Thermal correlation of the spin-½ transverse-field Ising model on the chain with third neighbours at T = 4

The infinite chain with third neighbours has a site at each integer. Sites that differ by 1 share a bond of type 1, and those that differ by 3 share a bond of type 2. Each site has Pauli matrices X, Y, Z, and H is the sum of XᵢXⱼ over bonds of type 1, −(1/2) XᵢXⱼ over bonds of type 2 and −(1/2) Zᵢ over sites. Bound ⟨X₁X₂⟩, where spin 1 is on the site at 0 and spin 2 is on the site at 1, in any equilibrium state at temperature T = 4 that has all of H's symmetries.

Bounds are rounded outwards (lower ones down, upper ones up), unless marked "about". Gaps come from the printed numbers.

In equilibrium no local operator a can lower the free energy, which gives the energy–entropy balance ⟨a†[H,a]⟩/T ≥ ⟨a†a⟩ ln(⟨a†a⟩/⟨aa†⟩). The right side is convex, and so at least its tangent (1 + t)⟨a†a⟩ − c⟨aa†⟩ whenever c ≥ eᵗ.

Let spins 3, 4, 5, 6, 7 and 8 be those at positions −1, 3, −3, 2, 4 and −2. Then [H, X₁] = −iY₁ and [H, Z₁] = −2iY₁X₂ − 2iY₁X₃ + iY₁X₄ + iY₁X₅, and so on. Symmetry, with complex conjugation, reduces the averages needed below to m₁ = ⟨X₁X₂⟩, m₂ = ⟨Z₁⟩, m₃ = ⟨X₁X₄⟩, m₄ = ⟨X₂X₃⟩, m₅ = ⟨X₂X₅⟩, m₆ = ⟨Y₁Y₂⟩, m₇ = ⟨Z₁X₂X₃⟩, m₈ = ⟨Z₁X₂X₅⟩ and m₉ = ⟨Z₁X₂X₄⟩. Each inequality is scaled to whole numbers.

For a lower bound:
a = Z₂ − iX₁Y₂ has ⟨a†a⟩ = 2 − 2m₁, ⟨aa†⟩ = 2 + 2m₁ and ⟨a†[H,a]⟩ = 4 − 8m₁ + 2m₂ + 4m₃ + 2m₄ − 2m₅, and with t = 1, c = 11/4 gives 5 + 15m₁ + m₂ + 2m₃ + m₄ − m₅ ≥ 0.
a = X₂ − iY₂ + X₁Z₂ has ⟨a†a⟩ = 3 − 2m₁ + 2m₂, ⟨aa†⟩ = 3 + 2m₁ − 2m₂ and ⟨a†[H,a]⟩ = 6 − 9m₁ + 5m₂ + 4m₃ + 2m₄ − 2m₅ − m₆ + 2m₇ − m₈ − m₉, and with t = 1, c = 11/4 gives 15 + 29m₁ − 33m₂ + 4m₃ + 2m₄ − 2m₅ − m₆ + 2m₇ − m₈ − m₉ ≥ 0.
The positive operator (1 − X₂X₄)(1 − X₁X₄) gives 1 + m₁ − m₃ − m₄ ≥ 0.
The positive operator (1 + X₂X₅)(1 − X₁X₅) gives 1 − m₁ − m₃ + m₅ ≥ 0.
Added with weights 29, 1, 31, 31, these make 222 + 464m₁ − 4m₂ − m₆ + 2m₇ − m₈ − m₉ ≥ 0. As no m exceeds 1 in size, m₁ ≥ −231/464, about −0.498.

For an upper bound:
a = X₂ − iY₂ − X₁Z₂ has ⟨a†a⟩ = 3 + 2m₁ + 2m₂, ⟨aa†⟩ = 3 − 2m₁ − 2m₂ and ⟨a†[H,a]⟩ = −2 − 7m₁ + m₂ + 4m₃ − 2m₄ + 2m₅ + m₆ − 2m₇ + m₈ + m₉, and with t = 1/8, c = 17/15 gives −57 − 752m₁ − 512m₂ + 120m₃ − 60m₄ + 60m₅ + 30m₆ − 60m₇ + 30m₈ + 30m₉ ≥ 0.
a = X₂ + iY₂ + X₁Z₂ has ⟨a†a⟩ = 3 + 2m₁ − 2m₂, ⟨aa†⟩ = 3 − 2m₁ + 2m₂ and ⟨a†[H,a]⟩ = −6 − 9m₁ + 5m₂ + 4m₃ − 2m₄ + 2m₅ − m₆ + 2m₇ − m₈ − m₉, and with t = −1/8, c = 23/26 gives −153 − 600m₁ + 496m₂ + 104m₃ − 52m₄ + 52m₅ − 26m₆ + 52m₇ − 26m₈ − 26m₉ ≥ 0.
The positive operator (1 + X₂X₄)(1 − X₁X₄) gives 1 − m₁ − m₃ + m₄ ≥ 0.
The positive operator (1 − X₂X₅)(1 − X₁X₅) gives 1 + m₁ − m₃ − m₅ ≥ 0.
Added with weights 12, 13, 1388, 1388, these make 103 − 16824m₁ + 304m₂ + 16m₃ − 8m₄ + 8m₅ + 22m₆ − 44m₇ + 22m₈ + 22m₉ ≥ 0. As no m exceeds 1 in size, m₁ ≤ 183/5608, about 0.033.

Imposing this for every a on k connected sites, at 12 equally spaced t up to ±1.1, with stationarity and positive density matrices on k + 1 sites, is a semidefinite program. Gaps are relative to the size of a 14-site cluster's uncertified −0.23.
k | shapes of k sites | unknown averages | m₁ ≥ | m₁ ≤ | gap | time
1 | 1 | 7 | −0.999 | 0.499 | 651% | 0.1 s
2 | 2 | 40 | −0.466 | −0.074 | 170% | 0.3 s
3 | 4 | 298 | −0.288 | −0.167 | 53% | 6 s

At k = 3, the range is [−0.848, 0.848] without the balance inequalities, [−0.623, −0.162] with only the negative t, [−0.289, −0.137] with only the positive t, and [−0.303, −0.164] with four t up to ±0.9. Leaving out stationarity gives [−0.291, −0.163]. At other temperatures, with the t spaced to suit, it is [−0.066, −0.058] at T = 16, [−0.138, −0.106] at T = 8, [−0.488, −0.191] at T = 2 and [−0.679, −0.182] at T = 1.